Weighted clusters for the transverse-field Ising ferromagnet on a modulated diamond lattice, J = (−1, −0.6, −0.5, −0.3), h = 1

Spins 1/2 with Pauli matrices X, Y, Z sit on an infinite diamond lattice with a periodic pattern of couplings. Its 3D cell has six sites (A1 to A4, B1, B2), and A3(0,−1,0) is A3 shifted by (0,−1,0) cells. Each cell's twelve bonds form four symmetry classes:
class 1, J₁ = −1: A1–A3, A2–A4 (making dimers)
class 2, J₂ = −0.6: A1–A3(0,−1,0), A2–A4(−1,0,0) (making dimers)
class 3, J₃ = −0.5: A1–B1, A2–B1(0,−1,0), A3–B2, A4–B2(0,0,1) (making three-site paths)
class 4, J₄ = −0.3: A1–B1(1,0,0), A2–B1, A3–B2(−1,0,0), A4–B2(0,−1,1) (making three-site paths)
H = Σ J ZᵢZⱼ − h Σ Xᵢ counts each bond once, with h = 1. Bound the ground-state energy per site, e.

Bounds are rounded outwards (lower ones down, upper ones up). Unless stated otherwise, gaps and percentages come from the printed numbers.

Let z₁, z₂, z₃, z₄ be the means of ⟨ZZ⟩ over each class and x(A), x(B) those of ⟨X⟩ over each letter's sites. Then e = −(1/3)z₁ − 0.2 z₂ − (1/3)z₃ − 0.2 z₄ − (2/3)x(A) − (1/3)x(B). A site's X term anticommutes with its half of its bonds, of norm 1.2 at an A site and 0.8 at a B site. Their squares add, so e ≥ −(2/3)√(1² + 1.2²) − (1/3)√(1² + 0.8²) ≥ −1.4683.

Any state bounds e from above. These repeat a unit along the given cell vectors, perhaps with commuting or disjoint gates on top, so that interval arithmetic can evaluate them on the infinite lattice.
optimized unit | repeated by | e ≤
six unentangled spins | (1,0,0) (0,1,0) (0,0,1) | −1.3070
six spins with 12 commuting gates exp(−iθSᶻSᶻ), one a bond, in local axes | (1,0,0) (0,1,0) (0,0,1) | −1.3118
two 12-site clusters | (2,0,0) (0,2,0) (0,1,1) | −1.3105
two 12-site clusters joined by six 4-site gates | (2,0,0) (0,2,0) (0,1,1) | −1.3118

For Anderson's cluster bound, spread one cell's total couplings, −2 for z₁, −1.2 for z₂, −2 for z₃, −1.2 for z₄, −4 for x(A) and −2 for x(B), over the matching terms in a cluster, to make an operator W. Averaged over its symmetry copies, ⟨W⟩ = 6e in the ground state, so e ≥ λ/6 for its lowest eigenvalue λ. The weights can be tuned, and other terms added with weights that cancel over equivalent places, since neither changes that average. These are five of 35 clusters tried with tuned weights, each the best trade-off of bound and simplicity in its size range, except III, picked as a weaker contrast:
I, A1 with its four neighbours and two further sites: A1, A3(0,−1,0), A3, B1, B1(1,0,0), A1(−1,0,0), A1(0,−1,0)
II, B1 with its four neighbours and four further sites: B1, A1, A2(0,1,0), A2, A1(−1,0,0), A3(0,−1,0), A4(−1,1,0), A3, A4(0,1,0)
III, a hexagon with three of its twelve neighbours: A1, B1, A2, A4, A2(1,0,0), B1(1,0,0), A2(0,1,0), A2(1,1,0), A3(0,−1,0)
IV, B1 with its four neighbours and six further sites: B1, A1, A2(0,1,0), A2, A1(−1,0,0), A3(0,−1,0), A4(−1,1,0), A3, A4(0,1,0), A4(−1,0,0), A3(−1,−1,0)
V, B1 with its four neighbours and eight further sites: B1, A1, A2(0,1,0), A2, A1(−1,0,0), A3(0,−1,0), A4(−1,1,0), A3, A4(0,1,0), A4(−1,0,0), A3(−1,−1,0), A4, A3(−1,0,0)

The table has certified lower bounds on e, with the number of free weights in brackets. The gap is from a row's best bound to the best trial state's energy, relative to that energy's magnitude, 1.3118.
cluster | sites | bonds by class | equal weights | tuned weights | added pair terms | added three-site terms | gap | seconds
I | 7 | 2+1+1+2 | −1.4108 | −1.3235 (7) | −1.3216 (14) | −1.3216 (28) | 0.75% | 0.6
II | 9 | 2+2+2+2 | −1.3611 | −1.3192 (3) | −1.3176 (6) | none free | 0.44% | 0.5
III | 9 | 1+2+3+3 | −1.3800 | −1.3264 (12) | −1.3233 (37) | not run | 0.88% | 1
IV | 11 | 2+4+2+2 | −1.3804 | −1.3178 (5) | −1.3162 (19) | not run | 0.34% | 2
V | 13 | 4+4+2+2 | −1.3629 | −1.3159 (7) | −1.3149 (38) | not run | 0.24% | 28
On V, tuned weights close 92% of the gap from −1.3629 and added pair terms 2.0%.

Number the sites of II from 1 to 9. Each row's terms share its weight evenly.
for | terms | equal weight | mean in a ground state of that W | tuned weight
z₁ | 2–8, 3–9 | −2 | 0.838 | −2
z₂ | 2–6, 3–7 | −1.2 | 0.708 | −1.2
z₃ | 1–2, 1–3 | −2 | 0.731 | −2
z₄ | 1–4, 1–5 | −1.2 | 0.542 | −1.2
x(A) | 2, 3 | −1 | 0.317 | −2.3
x(A) | 4, 5 | −1 | 0.765 | −0.4
x(A) | 6, 7 | −1 | 0.688 | −0.5
x(A) | 8, 9 | −1 | 0.513 | −0.8
x(B) | 1 | −2 | 0.623 | −2
Equal weights let x(A) be 0.317 on site 2 but 0.765 on the equivalent site 4. Tuning gives these two terms the weights −1.2 and −0.20, and both means become 0.500 in a mixture of the tuned W's lowest states. With these rounded weights, interval Cholesky factorization proves W ≥ −7.9161, so e ≥ −1.3194. The table's −1.3192 comes from a separate certificate, with the weights tuned to seven decimals.

That optimum still tells apart operators that the lattice makes equivalent. Added terms equalize the sets (a) and (b) in turn, each the best of up to four tried, using two of the three further free weights.
set | added terms | mean just before its turn | weight
(a) | Z₂Z₉, Z₃Z₈ | 0.712 | −0.56
(a) | Z₄Z₆, Z₅Z₇ | 0.748 | 0.56
(b) | Y₂Y₉, Y₃Y₈ | −0.022 | −0.11
(b) | Y₄Y₆, Y₅Y₇ | 0.023 | 0.11
The nine earlier weights are now −2, −1.2, −2, −1.2, −2.51, −0.17, −0.22, −1.1, −2. With this rounding, W ≥ −7.9056, so e ≥ −1.3176, a gain of 0.0018. With unrounded weights, the two steps bring 71% and 29% of the gain.

The best lower bound is the table's entry for V with added pair terms, whose certificate isn't printed. So −1.3149 ≤ e ≤ −1.3118, which is 0.0048 to 0.0079 below the unentangled state's −1.3070. Quantum Monte Carlo on 1536 sites at temperature 1/10 gives an uncertified −1.3128 ± 0.0004.
uncertified mean | optimum of cluster V | best trial state | difference × coefficient in e
z₁ | 0.7933 | 0.8056 | −0.0041
z₂ | 0.7840 | 0.7958 | −0.0024
z₃ | 0.7166 | 0.7306 | −0.0047
z₄ | 0.7100 | 0.7250 | −0.0030
x(A) | 0.4714 | 0.4518 | 0.0131
x(B) | 0.5954 | 0.5831 | 0.0041
The last column adds up to 0.0030, which differs from cluster V's gap of 0.0031 owing to rounding.

Retuning cluster IV, without added terms, at other values of h gives these bounds, beside some of its uncertified means:
h | e ≥ | x(A) | x(B)
0.25 | −1.0819 | 0.10 | 0.16
0.5 | −1.1278 | 0.22 | 0.31
0.75 | −1.2055 | 0.34 | 0.46
1.25 | −1.4717 | 0.68 | 0.76
1.5 | −1.6660 | 0.82 | 0.87
2 | −2.1119 | 0.92 | 0.94
Used as a trial state at another h, the original ground state has energy e + (−(2/3)x(A) − (1/3)x(B))(h − 1), which can't be below that row's bound. Since e ≤ −1.3118, h = 1.25 gives (2/3)x(A) + (1/3)x(B) ≤ (−1.4717 + 1.3118)/(−0.25) ≤ 0.640 and h = 0.75 gives (2/3)x(A) + (1/3)x(B) ≥ (−1.2055 + 1.3118)/0.25 ≥ 0.425.